Raising a lower bound a few operators at a time: 5 electrons in 5 orbitals of the radical anion of crotonaldehyde

C₄H₆O⁻, the radical anion of crotonaldehyde (SMILES C/C=C/C=O, with its heavy atoms numbered from the left). Bond lengths in Å: C2–C3, C3–C4 1.39; C4–O 1.27; C2–H9 1.08. We keep 5 electrons in 5 localized ROHF/6-31G orbitals of the doublet, and freeze the other 34. Filled in the mean field: 1 = σ(C2–H9), 2 = π(C2–C3–C4). Half filled: 3 = p(C2) − p(C4) + p(O). Empty: 4 = π*(C3–C4), 5 = σ*(C2–H9).

Let a_p and b_p remove an up and a down electron from orbital p, and E_pq = a_p†a_q + b_p†b_q. Then H = Σ h_pq E_pq + ½ Σ (pq|rs) (E_pq E_rs − δ_qr E_ps) is defined by these rounded integrals, with h_pq = h_qp and (pq|rs) = (qp|rs) = (rs|pq). Any others are set to zero. That can drop small repulsion integrals, apart from their mean field, which we add to h. With that and the rounding, this H is only a model of the active space. Energies are in millihartree.
h11 = −2113, h22 = −1533, h33 = −1256, h44 = −894, h55 = −1227, h15 = −162, h23 = −206, h24 = −30, h34 = 241
(11|11) = 681, (11|22) = 318, (11|33) = 341, (11|44) = 246, (11|55) = 640, (22|22) = 412, (22|33) = 341, (22|44) = 371, (22|55) = 324, (33|33) = 344, (33|44) = 329, (33|55) = 345, (44|44) = 442, (44|55) = 250, (55|55) = 650
(12|12) = 12, (13|13) = 23, (14|14) = 5, (15|15) = 158, (23|23) = 87, (24|24) = 73, (25|25) = 8, (34|34) = 89, (35|35) = 15, (45|45) = 4
(11|23) = 99, (11|24) = −23, (11|34) = −86, (22|15) = 57, (22|23) = −7, (22|24) = 53, (22|34) = −54, (33|15) = 64, (33|23) = 31, (33|24) = −10, (33|34) = −28, (44|15) = 34, (44|23) = −64, (44|24) = 18, (44|34) = 34, (55|15) = 4, (55|23) = 101, (55|24) = −21, (55|34) = −90
(12|13) = 16, (12|14) = −8, (12|25) = 8, (12|35) = 11, (12|45) = −6, (13|14) = −11, (13|25) = 11, (13|35) = 16, (13|45) = −8, (14|25) = −5, (14|35) = −8, (14|45) = 4, (15|23) = 34, (15|24) = −5, (15|34) = −31, (23|24) = −27, (23|34) = −51, (24|34) = −39, (25|35) = 11, (25|45) = −5, (35|45) = −8

E₀ is the lowest energy of this finite-basis H for 5 electrons with total spin 1/2. ⟨H⟩ is linear in the moments γ_pq = ⟨E_pq⟩ and Γ(pq|rs) = ⟨E_pq E_rs⟩ − δ_qr γ_ps, the spin-free one- and two-electron reduced density matrices (RDMs). As H is real, we can take the state to be real, with γ_pq = γ_qp and Γ(pq|rs) = Γ(rs|pq) = Γ(qp|sr). Minimizing ⟨H⟩ over all values of the moments that meet a chosen set of necessary conditions is a semidefinite program, and gives a lower bound (the variational 2-RDM method, or bootstrap).

Our operators are the excitations E_pq, the triplet excitations M_pq = √6 b_p†a_q, the singlet pairs S_pq = b_q a_p + b_p a_q, the triplet pairs T_pq = √6 a_q a_p, the hole pairs S† and T†, and c_p = √2 a_p and c†. The square roots only clear fractions. Averaging a state over all directions of its spin leaves γ and Γ unchanged, so we always do so, for trial states too. Then γ and Γ determine the averages of our operators' products. Normal ordering gives
⟨E_pq†E_rs⟩ = δ_pr γ_qs + Γ(qp|rs)
⟨M_pq†M_rs⟩ = 3δ_pr γ_qs − Γ(qp|rs) − 2Γ(qs|rp)
⟨S_pq†S_rs⟩ = Γ(pr|qs) + Γ(ps|qr)
For holes, add 2δ_pq w_rs + 2δ_rs w_pq − δ_ps w_rq − δ_rq w_ps to each Γ(pq|rs), where w = δ − γ.

The N-representability conditions that we impose are:
- Sum rules, two for the number of electrons and one for the total spin: Σ γ_pp = 5, Σ_r Γ(pq|rr) = 4γ_pq and Σ Γ(pq|qp) = −4.
- Box bounds: 0 ≤ γ_pp ≤ 2, 0 ≤ Γ(pp|qq) ≤ 4, and any other γ is within ±1 and Γ within ±2.
- ⟨A†A⟩ ≥ 0 for each single operator A above.
- The square O†O has ⟨O†O⟩ ≥ 0 for every real combination O of the operators in a chosen basis, so that their moment matrix ⟨A†B⟩ is positive semidefinite. It has a block for each type of operator, and the constant 1 counts as type E. Complete blocks give the P (S, T), Q (S†, T†) and G (E, M) conditions.

This H is small enough to diagonalize, so we do that first. To make a trial state, we take the main kets of the exact lowest state, and optimize and round their amplitudes. This trial state, which we don't normalize, gives an upper bound. In its kets, pq creates the singlet pair a_p†b_q† + a_q†b_p†, pp creates a_p†b_p†, and a lone p creates a_p†.
ψ = 200|11 22 3⟩ − 18|11 44 3⟩ − 17|22 55 3⟩ + 14|11 22 4⟩ + 12|11 23 4⟩ − 10|11 44 2⟩ − 9|11 33 4⟩ − 8|11 34 2⟩ + 5|11 33 2⟩ − 5|13 22 5⟩ + 3|15 22 4⟩ − 2|12 33 5⟩ − 2|15 22 3⟩ + 2|15 33 2⟩ − 2|23 55 4⟩ + 2|44 55 3⟩ − |12 45 3⟩
Its energy is U ≈ −4986.928, and its correlation energy, counted from its first ket, is 34. The orbitals hold 1.98, 1.96, 1.00, 0.04 and 0.02 electrons. By the gap we mean U minus the lower bound, and by a gain or loss a rise or fall of the lower bound. We also solve with complete blocks beforehand, and use that bound and E₀ to judge our progress and decide when to stop.

We start from 73 operators, and add 6 by a quick search that, after each solve, takes the candidate with the highest estimated gain per operator. That gives this basis:
Block E: all but E13, E31, E33, E35, E43 and E53
Block M: all but M23, M31, M32, M33, M34, M35 and M43
Block S: all but S13, S23, S34 and S35
Block S†: all but S13†, S23†, S33†, S34† and S35†
Block T: all but T13, T23, T34 and T35
Block T†: all but T13†, T23†, T34† and T35†
Block c: all but c3
Block c†: all but c3†
The bound is then −5145.6.

At each step we look for single operators or small groups that would rule out the current minimizer, and shortlist them, mainly by cheap estimates that use ψ. We try each candidate by solving again, and keep the one that raises the bound most per operator. Those that we show or work through are picked afterwards: the winner, and a sample that favours large gains and violations. Choices are made before rounding, and ties or very near ties are broken arbitrarily. Gains, losses and computed bounds follow from the rounded gaps, so a very small gain or loss shows as zero. Moments, matrix entries, weights and other diagnostics are each rounded from unrounded values, so they can disagree in the last digits, or show as zero when small. Numbers are computed in floating point unless they are called proved. Proved bounds are rounded outwards, and the windows between them come from the printed numbers, as do percentages. By the minimizer we mean the optimal moments, taken near their analytic centre if they aren't unique.

The dual solution is a certificate: it writes ⟨H⟩ as the bound plus nonnegative terms, such as weighted squares. A term's slack is its value in ψ, so the slacks add up to the gap and show where the bound, or ψ, falls short. In a tight certificate, an operator's square can therefore have a large weight only if the operator nearly annihilates ψ. A certificate's split into squares isn't unique, so squares that we quote in different places can come from different splits.

Step 1. The gap is 158.7. We try 29 candidates, and show 9.
(a) The minimizer has Γ(13|35) = −1.00 (−0.04 in ψ; coefficient 32 in ⟨H⟩, counting every term with this moment), γ33 = 1.05, γ55 = 0.05, Γ(11|55) = 0.00, Γ(15|33) = 0.01, Γ(15|51) = 0.00 and Γ(33|33) = 0.19. For O = M15 − 0.6 M33,
⟨O†O⟩ = [3γ55 − 2Γ(11|55) − Γ(15|51)] + 0.36[3γ33 − 3Γ(33|33)] + 1.2[2Γ(13|35) + Γ(15|33)] = 0.15 + 0.93 − 2.39 = −1.31, against 1.0 in ψ.
Adding M33 gains 27.7.
(b) The minimizer has Γ(25|53) = −2 (0.00 in ψ; coefficient 22 in ⟨H⟩), Γ(22|55) = 0.04, Γ(23|55) = −0.01, Γ(25|52) = −0.03, Γ(33|55) = 0.05 and Γ(35|53) = −0.05. For O = M25 − M35,
⟨O†O⟩ = [3γ55 − 2Γ(22|55) − Γ(25|52)] + [3γ55 − 2Γ(33|55) − Γ(35|53)] + 2[2Γ(23|55) + Γ(25|53)] = 0.10 + 0.10 − 4.04 = −3.84, against 0.02 in ψ.
Adding M35 gains 72.4.
Gains from other candidates: E13 → 28.0; E35 → 71.4; M23 → 54.7; M32 → 56.3; M34 → 11.1; S33† → 8.8; T35 → 50.0.
We keep M35. Since M35 takes an electron from the nearly empty σ*(C2–H9), it nearly annihilates ψ, and its square averages to only 0.024 there. The new certificate has M35 in the square of M35 − 0.38 M21 − 0.36 M25 + 0.07 M14 + …, with weight 36, and its cross terms with M35 supply −10 of the coefficient −16 of Γ(13|54) in ⟨H⟩.

If a square averages to −v at the minimizer, forcing it up to zero should raise the bound by about kv²/2, where k is its stiffness. A new operator often gains more than that, since it allows other squares too. One extra solve gives the stiffness of every square: 1/k = gᵀ(∇²Φ)⁻¹g, where g is the gradient of that average with respect to the independent moments, and Φ = −μ Σ log det is the interior-point solver's barrier, summed over the blocks and scalar inequalities, at the central path's point with μ = gap/200. These estimates can be a poor guide, so we leave them out at steps where box bounds account for much of the gap.

Step 2. The gap is 86.3. We try 29 candidates, and show 9.
Terms with most slack, taking at most one from each block: the square of E34 − 0.47 E23 + 0.45 E44 + 0.65 + … with weight 142 has 22; the square of M13 − 0.24 M53 − 0.22 M35 − 0.17 M12 + … with weight 73 has 20.
(a) The minimizer has Γ(24|34) = 0.59 (0.05 in ψ; coefficient −78 in ⟨H⟩), Γ(22|33) = 1.78, Γ(23|32) = −0.92 and Γ(44|44) = 0.03. For O = S44 − 0.7 S23,
⟨O†O⟩ = 2Γ(44|44) + 0.49[Γ(22|33) + Γ(23|32)] − 2.8Γ(24|34) = 0.06 + 0.42 − 1.65 = −1.17, against 0.39 in ψ.
Adding S23 would give the enlarged matrix the lowest eigenvalue −0.82, whose eigenvector's square has stiffness 27, which suggests a gain of 9.1. It gains 15.4.
(b) The minimizer has Γ(13|25) = −0.72 (0.00 in ψ; coefficient 22 in ⟨H⟩), γ22 = 1.88, γ33 = 0.97, Γ(13|31) = −0.93 and Γ(25|52) = −0.03. For O = E13 + 0.3 E52,
⟨O†O⟩ = [γ33 + Γ(13|31)] + 0.09[γ22 + Γ(25|52)] + 0.6Γ(13|25) = 0.04 + 0.17 − 0.43 = −0.22, against 0.18 in ψ.
Adding E13 would give eigenvalue −0.27 and stiffness 100, so we expect 3.6. It gains 8.7.
(c) The minimizer has Γ(23|34) = 0.57 (0.17 in ψ; coefficient −102 in ⟨H⟩), γ34 = −0.19 (0.07 in ψ; coefficient 482 in ⟨H⟩), γ44 = 0.18, Γ(23|42) = 0.15, Γ(24|42) = −0.04 and Γ(34|43) = 0.14. For O = E23 + 0.9 E24 − 0.7 E43,
⟨O†O⟩ = [γ33 + Γ(23|32)] + 0.81[γ44 + Γ(24|42)] + 0.49[γ33 + Γ(34|43)] + 1.8[γ34 + Γ(23|42)] − 1.4Γ(23|34) − 1.26Γ(24|34) = 0.05 + 0.11 + 0.54 − 0.07 − 0.80 − 0.74 = −0.91, against 0.25 in ψ.
Adding E43 would give eigenvalue −0.48 and stiffness 110, so we expect 13. It gains 26.6.
Gains from other candidates: M23 → 3.1; M31 → 7.5; M34 → 10.7; M43 → 10.9; S23† → 10.8; T34 → 1.0.
We keep E43.

Step 3. The gap is 59.7. We try 30 candidates, and show 7.
Terms with most slack: the square of M13 − 0.2 M35 − 0.19 M53 − 0.15 M12 + … with weight 95 has 16; the square of E23 − 0.69 E34 − 0.62 E44 − 0.5 E24 + … with weight 100 has 11; the square of S55 − 0.79 S15 + 0.58 S33 + 0.39 S44 + … with weight 36 has 7.
The off-diagonal moments that lower the minimizer's energy most, relative to ψ, are γ23 = 0.06 (−0.02 in ψ; coefficient −412 in ⟨H⟩), Γ(15|15) = −0.29 (−0.17 in ψ; coefficient 158 in ⟨H⟩), Γ(13|35) = −0.59 (−0.04 in ψ; coefficient 32 in ⟨H⟩) and Γ(23|23) = −0.18 (−0.01 in ψ; coefficient 87 in ⟨H⟩).
The minimizer has Γ(13|25) = −0.65 (0.00 in ψ; coefficient 22 in ⟨H⟩) and Γ(13|35) = −0.59 (−0.04 in ψ; coefficient 32 in ⟨H⟩). For A = M15, B = M32, C = M33 and D = M43,
⟨A†A⟩ = 3γ55 − 2Γ(11|55) − Γ(15|51) = 0.14
⟨A†B⟩ = −2Γ(13|25) − Γ(15|23) = 1.30, ⟨B†B⟩ = 3γ22 − 2Γ(22|33) − Γ(23|32) = 2.76
⟨A†C⟩ = −2Γ(13|35) − Γ(15|33) = 1.15, ⟨B†C⟩ = 3γ23 − 3Γ(23|33) = 0.10, ⟨C†C⟩ = 3γ33 − 3Γ(33|33) = 2.71
⟨A†D⟩ = −2Γ(14|35) − Γ(15|34) = −0.88, ⟨B†D⟩ = −3Γ(23|43) = 0.06, ⟨C†D⟩ = −3Γ(33|34) = 0.03, ⟨D†D⟩ = 3γ33 − 2Γ(33|44) − Γ(34|43) = 3.03
So O = A − 0.4B − 0.3C + 0.2D has ⟨O†O⟩ = −1.1, against 0.83 in ψ.
Adding M32, M33 and M43 would give eigenvalue −0.95 and stiffness 17, so we expect 7.7. They gain 27.7, and separately they gain 6.9, 11.7 and 5.8.
Other candidates:
add | lowest eigenvector of the enlarged matrix | eigenvalue −v | eigenvector's square in ψ | k | kv²/2 | gain
E13, E31, E53 | 0.7 E13 + 0.4 E25 + 0.4 E31 + 0.3 E53 + … | −0.68 | 0.30 | 57 | 13 | 31.7
E31, E35 | 0.6 E35 + 0.6 E25 + 0.5 E31 + 0.2 E21 + … | −0.58 | 0.26 | 52 | 8.7 | 25.7
S13, S35 | 0.8 S35 − 0.4 S45 + 0.4 S13 + 0.2 S12 + … | −0.52 | 0.22 | 84 | 11 | 22.8
S35 | 0.9 S35 + 0.3 S12 − 0.2 S45 + 0.09 S25 + … | −0.23 | 0.16 | 100 | 2.6 | 7.3
S23† | 0.7 S23† − 0.6 S22† + 0.4 S11† + 0.2 S15† + … | −0.074 | 0.026 | 230 | 0.6 | 1.5
S33† | 0.7 S33† + 0.7 S11† + 0.3 S22† + 0.06 S55† + … | −0.92 | 0.011 | 22 | 9.3 | 11.6
We keep E31 and E35.

Step 4. The gap is 34.0. We try 22 candidates, and show 9.
Off the diagonal, the energy is lowered most by γ34 = 0.03 (0.07 in ψ; coefficient 482 in ⟨H⟩), γ23 = 0.012 (−0.016 in ψ; coefficient −412 in ⟨H⟩) and Γ(13|13) = −0.49 (0.00 in ψ; coefficient 23 in ⟨H⟩).
The minimizer has Γ(24|34) = 0.18 (0.05 in ψ; coefficient −78 in ⟨H⟩). For A = M34, B = M24 and C = M42,
⟨A†A⟩ = 3γ44 − 2Γ(33|44) − Γ(34|43) = 0.05
⟨A†B⟩ = −2Γ(23|44) − Γ(24|43) = −0.008, ⟨B†B⟩ = 3γ44 − 2Γ(22|44) − Γ(24|42) = 0.06
⟨A†C⟩ = −3Γ(24|34) = −0.54, ⟨B†C⟩ = −3Γ(24|24) = 0.57, ⟨C†C⟩ = 3γ22 − 2Γ(22|44) − Γ(24|42) = 5.61
So O = A − 0.9B + 0.2C has ⟨O†O⟩ = −0.084, against 0.17 in ψ.
Adding M34 would give eigenvalue −0.090 and stiffness 69, so we expect 0.3. It gains 0.7.
Other candidates:
add | eigenvector | −v | in ψ | k | kv²/2 | gain
E13 | 0.8 E13 + 0.4 E31 + 0.2 E35 + 0.2 E12 + … | −0.26 | 0.17 | 150 | 5.1 | 9.9
E53 | 0.7 E14 − 0.5 E25 + 0.4 E35 − 0.1 E53 + … | −0.021 | 0.030 | 2300 | 0.5 | 1.2
M31 | 0.9 M13 − 0.4 M31 + 0.1 M25 + 0.09 M35 + … | −0.61 | 0.51 | 16 | 3.0 | 5.3
M33 | 0.8 M24 − 0.6 M15 + 0.1 M33 + 0.1 M44 + … | −0.056 | 0.020 | 820 | 1.3 | 2.1
S23 | 0.8 S44 − 0.4 S55 − 0.3 S23 + 0.09 S22 + … | −0.14 | 0.068 | 180 | 1.8 | 3.6
S34 | 0.6 S55 − 0.5 S34 − 0.4 S44 + 0.4 S33 + … | −0.021 | 0.10 | 360 | 0.1 | 0.4
S23† | 0.8 S23† − 0.4 S22† + 0.4 S11† − 0.1 S24† + … | −0.11 | 0.030 | 270 | 1.6 | 2.2
S33† | 0.7 S33† + 0.7 S11† + 0.2 S22† + 0.05 S55† + … | −1.0 | 0.01 | 26 | 13 | 10.1
We keep S33†. The new certificate has S33† in the square of S22† + 0.67 S33† + 0.48 S15† + 0.43 S11† + …, with weight 19, and its cross terms with S33† supply 22 of the coefficient 23 of Γ(13|13) in ⟨H⟩.

Step 5. The gap is 23.93. We try 23 candidates, and show 11.
Terms with most slack: the square of E34 − 0.57 E24 − 0.55 E23 + 0.67 + … with weight 120 has 6; the square of M13 + 0.66 M35 − 0.62 M12 + 0.43 M14 + … with weight 16 has 1.7.
(a) The minimizer has Γ(12|31) = −0.061 (0.02 in ψ; coefficient 32 in ⟨H⟩), γ22 = 1.94, γ23 = 0.015, γ33 = 1, Γ(12|21) = −1.93 and Γ(13|31) = −1. For O = E13 + 0.9 E12,
⟨O†O⟩ = [γ33 + Γ(13|31)] + 0.81[γ22 + Γ(12|21)] + 1.8[γ23 + Γ(12|31)] = 0.000 + 0.008 − 0.083 = −0.075, against 0.024 in ψ.
Adding E13 would give eigenvalue −0.067 and stiffness 650, so we expect 1.5. It gains 4.36.
(b) The minimizer has Γ(23|24) = 0.14 (0.05 in ψ; coefficient −54 in ⟨H⟩) and Γ(24|42) = 0.008 (−0.022 in ψ; coefficient 73 in ⟨H⟩). For A = M24, B = M32, C = M33 and D = M42,
⟨A†A⟩ = 3γ44 − 2Γ(22|44) − Γ(24|42) = 0.100
⟨A†B⟩ = −3Γ(23|24) = −0.43, ⟨B†B⟩ = 3γ22 − 2Γ(22|33) − Γ(23|32) = 2.89
⟨A†C⟩ = −2Γ(23|34) − Γ(24|33) = −0.38, ⟨B†C⟩ = 3γ23 − 3Γ(23|33) = 0.03, ⟨C†C⟩ = 3γ33 − 3Γ(33|33) = 2.95
⟨A†D⟩ = −3Γ(24|24) = 0.63, ⟨B†D⟩ = −2Γ(22|34) − Γ(23|42) = −0.18, ⟨C†D⟩ = −2Γ(23|34) − Γ(24|33) = −0.38, ⟨D†D⟩ = 3γ22 − 2Γ(22|44) − Γ(24|42) = 5.71
So O = A + 0.1B + 0.1C − 0.1D has ⟨O†O⟩ = −0.061, against 0.021 in ψ.
Adding M32 and M33 would give eigenvalue −0.13 and stiffness 260, so we expect 2.2. They gain 3.21, and separately they gain 1.16 and 1.18.
(c) The minimizer has γ11 = 1.969, Γ(11|11) = 1.964, Γ(11|23) = 0.036, Γ(22|33) = 1.933 and Γ(23|32) = −0.95. For O = M11 − 0.7 M23,
⟨O†O⟩ = [3γ11 − 3Γ(11|11)] + 0.49[3γ33 − 2Γ(22|33) − Γ(23|32)] + 1.4[Γ(11|23) + 2Γ(12|31)] = 0.015 + 0.041 − 0.120 = −0.064, against 0.030 in ψ.
Adding M23 would give eigenvalue −0.094 and stiffness 100, so we expect 0.44. It gains 1.05.
Gains from other candidates: E53 → 0.81; M31 → 0.79; M32 → 1.16; M32, M33 and M43 → 6.21; M34 → 0.25; S23 → 2.78; S35 → 0.02; S13† and S35† → 2.29.
We keep E13. Since E13 puts an electron into the nearly full σ(C2–H9), it nearly annihilates ψ, and its square averages to only 0.0094 there. The new certificate has E13 in the square of E13 + 0.75 E35 + 0.18 E25 + 0.14 E12 + …, with weight 104, and its cross terms with E13 supply 29 of the coefficient 32 of Γ(12|31) in ⟨H⟩.

Step 6. The gap is 19.57. We try 25 candidates, and show 10.
Off the diagonal, the energy is lowered most by γ23 = 0.02 (−0.02 in ψ; coefficient −412 in ⟨H⟩), γ34 = 0.040 (0.067 in ψ; coefficient 482 in ⟨H⟩) and Γ(24|34) = 0.16 (0.05 in ψ; coefficient −78 in ⟨H⟩).
add | eigenvector | −v | in ψ | k | kv²/2 | gain
E53 | 0.8 E13 − 0.5 E14 + 0.3 E25 + 0.2 E53 + … | −0.027 | 0.027 | 1400 | 0.51 | 1.33
M23 | 0.7 M15 + 0.6 M23 + 0.2 M55 + 0.1 M24 + … | −0.035 | 0.028 | 270 | 0.17 | 0.34
M31 | 0.7 M35 + 0.5 M25 − 0.4 M14 − 0.07 M31 + … | −0.014 | 0.038 | 2100 | 0.21 | 0.35
M32, M33 | 0.8 M24 − 0.5 M15 + 0.1 M32 + 0.1 M33 + … | −0.10 | 0.045 | 280 | 1.4 | 2.43
M33 | 0.7 M15 − 0.7 M24 − 0.1 M33 − 0.1 M44 + … | −0.042 | 0.019 | 580 | 0.51 | 0.92
S23 | 0.9 S44 − 0.3 S55 − 0.3 S23 + 0.1 S24 + … | −0.11 | 0.049 | 230 | 1.4 | 2.09
S34 | 0.7 S44 + 0.5 S34 − 0.3 S55 − 0.3 S24 + … | −0.022 | 0.018 | 960 | 0.23 | 0.51
S13† | S13† − 0.2 S25† − 0.09 S14† − 0.09 S12† + … | −0.011 | 0.016 | 2100 | 0.13 | 0.14
S23† | 0.7 S23† − 0.4 S24† + 0.4 S11† − 0.3 S22† + … | −0.033 | 0.013 | 360 | 0.20 | 0.35
S34† | 0.9 S22† + 0.3 S11† − 0.3 S34† − 0.2 S33† + … | −0.077 | 0.025 | 170 | 0.50 | 1.08
We keep S23.

Step 7. The gap is 17.48. We try 20 candidates, and show 8.
Slack in each block or other part of the certificate, leaving out any that rounds to zero: E 13.8, M 2.4, S 1.0, S† 0.3.
Terms with most slack: the square of E35 + 0.87 E13 + 0.32 E25 + 0.32 E12 + … with weight 92 has 4.8; the square of M11 + 0.99 M55 − 0.41 M44 − 0.31 M22 + … with weight 47 has 1.4.
(a) The minimizer has Γ(34|44) = −0.030 (0.003 in ψ; coefficient 68 in ⟨H⟩), Γ(44|44) = 0.048 (0.021 in ψ), γ44 = 0.060, Γ(33|44) = 0.044 and Γ(34|43) = 0.00. For O = M44 − 0.7 M34,
⟨O†O⟩ = [3γ44 − 3Γ(44|44)] + 0.49[3γ44 − 2Γ(33|44) − Γ(34|43)] + 4.2Γ(34|44) = 0.036 + 0.045 − 0.126 = −0.045, against 0.11 in ψ.
Adding M34 would give eigenvalue −0.051 and stiffness 110, so we expect 0.14. It gains 0.31.
(b) The minimizer has Γ(13|35) = −0.15 (−0.04 in ψ; coefficient 32 in ⟨H⟩), Γ(13|31) = −0.996 (−0.986 in ψ; coefficient 23 in ⟨H⟩), γ33 = 1 and Γ(35|53) = −0.01. For O = E13 + 0.1 E53,
⟨O†O⟩ = [γ33 + Γ(13|31)] + 0.01[γ33 + Γ(35|53)] + 0.2Γ(13|35) = 0.0040 + 0.0099 − 0.0300 = −0.0161, against 0.011 in ψ.
Adding E53 would give eigenvalue −0.030 and stiffness 1300, so we expect 0.59. It gains 1.45.
(c) The minimizer has Γ(24|34) = 0.106 (0.05 in ψ; coefficient −78 in ⟨H⟩), Γ(22|33) = 1.95, Γ(23|32) = −0.95, Γ(23|34) = 0.18, Γ(24|33) = −0.01 and Γ(34|43) = −0.002. For O = S34 + 0.8 S44 − 0.3 S23,
⟨O†O⟩ = [Γ(33|44) + Γ(34|43)] + 1.28Γ(44|44) + 0.09[Γ(22|33) + Γ(23|32)] + 3.2Γ(34|44) − 0.6[Γ(23|34) + Γ(24|33)] − 0.96Γ(24|34) = 0.042 + 0.061 + 0.090 − 0.096 − 0.102 − 0.102 = −0.107, against 0.016 in ψ.
Adding S34 would give eigenvalue −0.070 and stiffness 660, so we expect 1.6. It gains 4.29.
Gains from other candidates: M32 → 0.46; M32 and M33 → 2.51; M32 and M34 → 1.02; M33 → 0.91; S34† → 1.51.
We keep S34. To see why S34 and S23 go together, note that S34|11 34 2⟩ = −2 S23|11 22 3⟩ and S34|11 23 4⟩ = S23|11 22 3⟩. In ψ, |11 34 2⟩, |11 23 4⟩ and |11 22 3⟩ have amplitudes −8, 12 and 200, so they cancel in S34 − 0.14 S23. Its square averages to 0.0067 in ψ, against 0.029 for S34 alone. The new certificate has S34 in the square of S34 − 0.71 S24 + 0.49 S44 − 0.14 S23 + …, with weight 89, and its cross terms with S34 supply all of the coefficient −128 of Γ(23|44) in ⟨H⟩.

Step 8. The gap is 13.19. We try 22 candidates, and show 10.
Off the diagonal, the energy is lowered most by Γ(11|34) = 0.18 (0.13 in ψ; coefficient −172 in ⟨H⟩), Γ(15|15) = −0.20 (−0.17 in ψ; coefficient 158 in ⟨H⟩) and γ15 = 0.025 (0.007 in ψ; coefficient −324 in ⟨H⟩).
add | eigenvector | −v | in ψ | k | kv²/2 | gain
E53 | 0.8 E13 − 0.5 E14 − 0.3 E54 + 0.2 E53 + … | −0.046 | 0.038 | 1100 | 1.2 | 2.07
M31 | 0.8 M35 + 0.5 M25 + 0.2 M13 − 0.08 M31 + … | −0.018 | 0.037 | 1400 | 0.23 | 0.25
M32, M33 | 0.7 M15 − 0.6 M24 − 0.1 M44 − 0.1 M33 + … | −0.081 | 0.034 | 650 | 2.1 | 2.85
M32, M33, M43 | 0.9 M15 − 0.3 M24 − 0.3 M44 − 0.1 M33 + … | −0.10 | 0.060 | 520 | 2.6 | 4.97
M33 | 0.8 M15 − 0.5 M24 − 0.2 M44 − 0.1 M33 + … | −0.042 | 0.018 | 950 | 0.84 | 1.17
M43 | 0.8 M15 − 0.5 M44 + 0.2 M24 + 0.2 M43 + … | −0.056 | 0.048 | 360 | 0.56 | 1.13
S13, S35 | 0.7 S45 − 0.6 S35 − 0.2 S13 + 0.2 S25 + … | −0.049 | 0.044 | 800 | 1.0 | 1.21
S34† | 0.7 S22† − 0.7 S33† − 0.2 S34† + 0.1 S11† + … | −0.057 | 0.011 | 190 | 0.31 | 0.25
S35† | S12† + 0.1 S35† − 0.1 S14† + … | −0.014 | 0.012 | 1800 | 0.18 | 0.17
T13, T35 | 0.8 T35 + 0.4 T25 − 0.4 T14 − 0.1 T45 + … | −0.020 | 0.039 | 910 | 0.18 | 0.18
We keep E53. The new certificate has E53 in the square of E13 + 0.48 E12 + 0.47 E25 + 0.13 E53 + …, with weight 71, and its cross terms with E53 supply 18 of the coefficient 32 of Γ(13|35) in ⟨H⟩.

Step 9. The gap is 11.12. We try 20 candidates, and show 11.
(a) The minimizer has Γ(13|25) = −0.10 (0.00 in ψ; coefficient 22 in ⟨H⟩) and Γ(15|15) = −0.201 (−0.168 in ψ; coefficient 158 in ⟨H⟩). For A = M15, B = M32, C = M51 and D = M33,
⟨A†A⟩ = 3γ55 − 2Γ(11|55) − Γ(15|51) = 0.063
⟨A†B⟩ = −2Γ(13|25) − Γ(15|23) = 0.255, ⟨B†B⟩ = 3γ22 − 2Γ(22|33) − Γ(23|32) = 2.92
⟨A†C⟩ = −3Γ(15|15) = 0.602, ⟨B†C⟩ = −2Γ(12|35) − Γ(15|32) = −0.01, ⟨C†C⟩ = 3γ11 − 2Γ(11|55) − Γ(15|51) = 5.92
⟨A†D⟩ = −2Γ(13|35) − Γ(15|33) = 0.14, ⟨B†D⟩ = 3γ23 − 3Γ(23|33) = 0.04, ⟨C†D⟩ = −2Γ(13|35) − Γ(15|33) = 0.14, ⟨D†D⟩ = 3γ33 − 3Γ(33|33) = 2.98
So O = A − 0.1B − 0.1C − 0.04D has ⟨O†O⟩ = −0.025, against 0.027 in ψ.
Adding M32 and M33 would give eigenvalue −0.063 and stiffness 880, so we expect 1.7. They gain 2.14, and separately they gain 0.95 and 0.48.
(b) The minimizer has γ33 = 1.005 (0.996 in ψ) and Γ(23|24) = 0.10 (0.05 in ψ; coefficient −54 in ⟨H⟩). For A = S33†, B = S22† and C = S34†,
⟨A†A⟩ = 4 − 4γ33 + 2Γ(33|33) = 0.006
⟨A†B⟩ = 2Γ(23|23) = −0.001, ⟨B†B⟩ = 4 − 4γ22 + 2Γ(22|22) = 0.06
⟨A†C⟩ = −2γ34 + 2Γ(33|34) = −0.16, ⟨B†C⟩ = 2Γ(23|24) = 0.20, ⟨C†C⟩ = 2 − γ33 − γ44 + Γ(33|44) + Γ(34|43) = 0.98
So O = A − 0.5B + 0.3C has ⟨O†O⟩ = −0.046, against 0.023 in ψ.
Adding S34† would give eigenvalue −0.053 and stiffness 210, so we expect 0.29. It gains 0.26.
Gains from other candidates: M23 → 0.58; M23 and M32 → 1.14; M23, M32 and M33 → 2.60; M31 → 0.01; M32 → 0.95; S13 → 0.04; S13 and S35 → 0.43; S35† → 0.09; T23 → 0.10.
We keep M32 and M33. Note that M24|11 23 4⟩ = −M33|11 22 3⟩ and M24|11 34 2⟩ = M33|11 22 3⟩. In ψ, |11 23 4⟩, |11 34 2⟩ and |11 22 3⟩ have amplitudes 12, −8 and 200, so they cancel in M24 + 0.1 M33. Its square averages to 0.056 in ψ, against 0.089 for M24 alone. The new certificate has M33 in the square of M24 − 0.71 M15 + 0.5 M44 + 0.12 M33 − 0.1 M42 + …, with weight 43, and its cross terms with M33 supply −18 of the coefficient −102 of Γ(23|34) in ⟨H⟩.

Step 10. The gap is 8.98. We try 13 candidates, and show 7.
Terms with most slack: the square of E13 + 0.97 E35 − 0.54 E14 + 0.39 E25 + … with weight 42 has 1.7; the square of M24 + 0.5 M44 − 0.34 M15 − 0.32 M22 + … with weight 50 has 1.3.
Off the diagonal, the energy is lowered most by Γ(15|15) = −0.191 (−0.168 in ψ; coefficient 158 in ⟨H⟩), Γ(24|24) = −0.22 (−0.17 in ψ; coefficient 73 in ⟨H⟩), Γ(24|34) = 0.081 (0.050 in ψ; coefficient −78 in ⟨H⟩) and Γ(23|24) = 0.09 (0.05 in ψ; coefficient −54 in ⟨H⟩).
add | eigenvector | −v | in ψ | k | kv²/2 | gain
M23 | 0.6 M24 − 0.6 M15 − 0.4 M23 − 0.2 M22 + … | −0.014 | 0.017 | 1300 | 0.13 | 0.46
M31 | 0.6 M13 − 0.5 M14 + 0.4 M35 − 0.05 M31 + … | −0.0049 | 0.031 | 990 | 0.01 | 0.03
M34 | 0.7 M15 − 0.6 M34 + 0.3 M11 + 0.2 M24 + … | −0.024 | 0.020 | 800 | 0.23 | 0.61
M43 | 0.8 M15 + 0.6 M24 − 0.2 M44 + 0.1 M43 + … | −0.035 | 0.023 | 1000 | 0.61 | 1.29
S13 | S45 − 0.1 S13 + 0.09 S14 + 0.08 S25 + … | −0.011 | 0.016 | 1600 | 0.10 | 0.16
T23 | T15 − 0.3 T24 + 0.021 T23 | −0.00071 | 0.0049 | 15000 | <0.01 | 0.01
T23† | 0.9 T15† − 0.3 T24† + 0.2 T23† | −0.0013 | 0.0063 | 11000 | 0.01 | 0.03
We keep M43.

Step 11. The gap is 7.69. We try 12 candidates, and show 8.
Slack by part: E 4.0, M 2.4, S 1.0, S† 0.2, T† 0.1.
(a) The minimizer has Γ(22|22) = 1.954 (1.944 in ψ). For A = M11, B = M22 and C = M34,
⟨A†A⟩ = 3γ11 − 3Γ(11|11) = 0.0013
⟨A†B⟩ = −Γ(11|22) − 2Γ(12|21) = 0.0011, ⟨B†B⟩ = 3γ22 − 3Γ(22|22) = 0.0025
⟨A†C⟩ = −Γ(11|34) − 2Γ(13|41) = 0.0076, ⟨B†C⟩ = −Γ(22|34) − 2Γ(23|42) = −0.0091, ⟨C†C⟩ = 3γ44 − 2Γ(33|44) − Γ(34|43) = 0.072
So O = A − 0.8B − 0.2C has ⟨O†O⟩ = −0.0019, against 0.043 in ψ.
Adding M34 would give eigenvalue −0.0078 and stiffness 3000, so we expect 0.09. It gains 0.26.
(b) The minimizer has Γ(13|14) = 0.07 (0.00 in ψ; coefficient −22 in ⟨H⟩). For A = S11†, B = S23†, C = S34† and D = S55†,
⟨A†A⟩ = 4 − 4γ11 + 2Γ(11|11) = 0.042
⟨A†B⟩ = 2Γ(12|13) = −0.009, ⟨B†B⟩ = 2 − γ22 − γ33 + Γ(22|33) + Γ(23|32) = 0.022
⟨A†C⟩ = 2Γ(13|14) = 0.132, ⟨B†C⟩ = −γ24 + Γ(23|34) + Γ(24|33) = 0.15, ⟨C†C⟩ = 2 − γ33 − γ44 + Γ(33|44) + Γ(34|43) = 0.99
⟨A†D⟩ = 2Γ(15|15) = −0.37, ⟨B†D⟩ = 2Γ(25|35) = −0.07, ⟨C†D⟩ = 2Γ(35|45) = −0.03, ⟨D†D⟩ = 4 − 4γ55 + 2Γ(55|55) = 3.96
So O = A + 0.9B − 0.3C + 0.1D has ⟨O†O⟩ = −0.073, against 0.031 in ψ.
Adding S23† and S34† would give eigenvalue −0.042 and stiffness 570, so we expect 0.50. They gain 1.16, and separately they gain 0.39 and 0.16.
Gains from other candidates: M23 → 0.26; M31 → 0.04; S13 and S35 → 0.00; S23† → 0.39; T23 and T34 → 0.04; T23† → 0.07.
We keep S23† and S34†. Note that S23†|11 23 4⟩ = 2 S34†|11 22 3⟩ and S23†|11 34 2⟩ = −S34†|11 22 3⟩. In ψ, |11 23 4⟩, |11 34 2⟩ and |11 22 3⟩ have amplitudes 12, −8 and 200, so they cancel in S23† − 0.16 S34†. Its square averages to 0.0081 in ψ, against 0.035 for S23† alone. The new certificate has S34† in the square of S23† + 0.25 S11† + 0.23 S24† − 0.2 S34† + …, with weight 61, and its cross terms with S34† supply −25 of the coefficient −102 of Γ(23|34) in ⟨H⟩.

Step 12. The gap is 6.53. We try 12 candidates, and show 7.
Terms with most slack: the square of M15 + 0.45 M11 + 0.42 M55 − 0.34 M24 + … with weight 102 has 1.1; the square of E13 − 0.92 E35 + 0.44 E12 − 0.43 E21 + … with weight 30 has 0.7; the square of S23† + 0.93 S24† − 0.58 S33† − 0.26 S34† + … with weight 26 has 0.7.
Off the diagonal, the energy is lowered most by Γ(24|24) = −0.21 (−0.17 in ψ; coefficient 73 in ⟨H⟩), Γ(11|34) = 0.148 (0.133 in ψ; coefficient −172 in ⟨H⟩), Γ(15|15) = −0.180 (−0.168 in ψ; coefficient 158 in ⟨H⟩) and Γ(24|34) = 0.074 (0.050 in ψ; coefficient −78 in ⟨H⟩).
add | eigenvector | −v | in ψ | k | kv²/2 | gain
M23 | 0.7 M15 + 0.5 M23 − 0.5 M24 + 0.2 M22 + … | −0.016 | 0.018 | 990 | 0.13 | 0.63
M34 | 0.8 M15 − 0.4 M34 + 0.4 M24 + 0.2 M11 + … | −0.013 | 0.011 | 1500 | 0.13 | 0.51
S35 | 0.7 S35 + 0.4 S14 − 0.4 S25 − 0.3 S45 + … | −0.0051 | 0.011 | 1400 | 0.02 | 0.02
S13†, S35† | 0.7 S13† + 0.6 S12† + 0.3 S14† − 0.2 S25† + … | −0.0085 | 0.010 | 1500 | 0.05 | 0.09
S35† | S12† + 0.08 S35† + … | −0.0018 | 0.0034 | 3400 | 0.01 | 0.00
T23 | 0.9 T15 − 0.3 T24 + 0.03 T23 | −0.00061 | 0.0060 | 8700 | <0.01 | 0.00
T23† | T15† − 0.2 T24† + 0.2 T23† | −0.0022 | 0.0051 | 11000 | 0.03 | 0.06
We keep M23. The new certificate has M23 in the square of M24 − 0.32 M23 − 0.24 M15 − 0.11 M42 + …, with weight 82, and its cross terms with M23 supply −17 of the coefficient −54 of Γ(23|24) in ⟨H⟩.

With 15 operators added, the bound is −4992.83 and the gap is 5.90. We stop here, because little is left to gain in this way.

To judge what completing one block would gain, we can add up kv²/2 over the negative eigenvectors that it would have at the last minimizer:
block | lowest eigenvalue | Σ kv²/2 | gain
E | 0 | 0 | 0.00
M | −0.018 | 0.19 | 0.57
S | −0.0045 | 0.02 | 0.02
S† | −0.0039 | 0.01 | 0.02
T | −0.0018 | 0.01 | 0.01
T† | −0.0020 | 0.02 | 0.05
Completing every block, which gives all of P, Q and G, would leave a gap of 5.27. Adding the T1 and T2 conditions as well, ⟨O†O + OO†⟩ ≥ 0 for every cubic O, would leave 0.935.

To see which of the first 11 choices still matter, we take each out of the final basis in turn:
operators | gain when added | loss if removed now
M35 | 72.4 | 0.01
E43 | 26.6 | 8.66
E31, E35 | 25.7 | 0.93
S33† | 10.1 | 5.63
E13 | 4.36 | 2.53
S23 | 2.09 | 2.01
S34 | 4.29 | 2.63
E53 | 2.07 | 0.40
M32, M33 | 2.14 | 3.14
M43 | 1.29 | 1.65
S23†, S34† | 1.16 | 1.53

The sum-of-squares certificate for the conditions that we chose, rounded to rational numbers and verified in exact arithmetic, proves E₀ ≥ −4992.84. These are some of its main squares:
weight | operator | slack
433 | E15 + 0.09 E51 + 0.09 E23 − 0.07 E34 + … | 0.5
192 | E55 + 0.99 E11 + 0.42 E23 − 1.3 + … | 0.3
118 | M15 + 0.21 M11 + 0.19 M55 − 0.09 M51 + … | 0.8
112 | S34 + 0.45 S44 − 0.4 S24 + 0.19 S33 + … | 0.2
86 | M24 − 0.3 M23 − 0.11 M42 + 0.1 M33 + … | 0.8
67 | S23† + 0.32 S15† + 0.26 S11† − 0.18 S34† + … | 0.4
Note that E15|22 55 3⟩ = E51|11 22 3⟩. These kets have amplitudes −17 and 200 in ψ, so they cancel in E15 + 0.085 E51. Its square averages to 0.0020 in ψ, against 0.016 for E15 alone.

With the trial state, we have proved −4992.84 ≤ E₀ ≤ −4986.92, a window of 5.92, or 17% of ψ's correlation energy. Our earlier diagonalization gave E₀ ≈ −4987.60, so the lower bound is off by 5.24 and the upper by 0.68.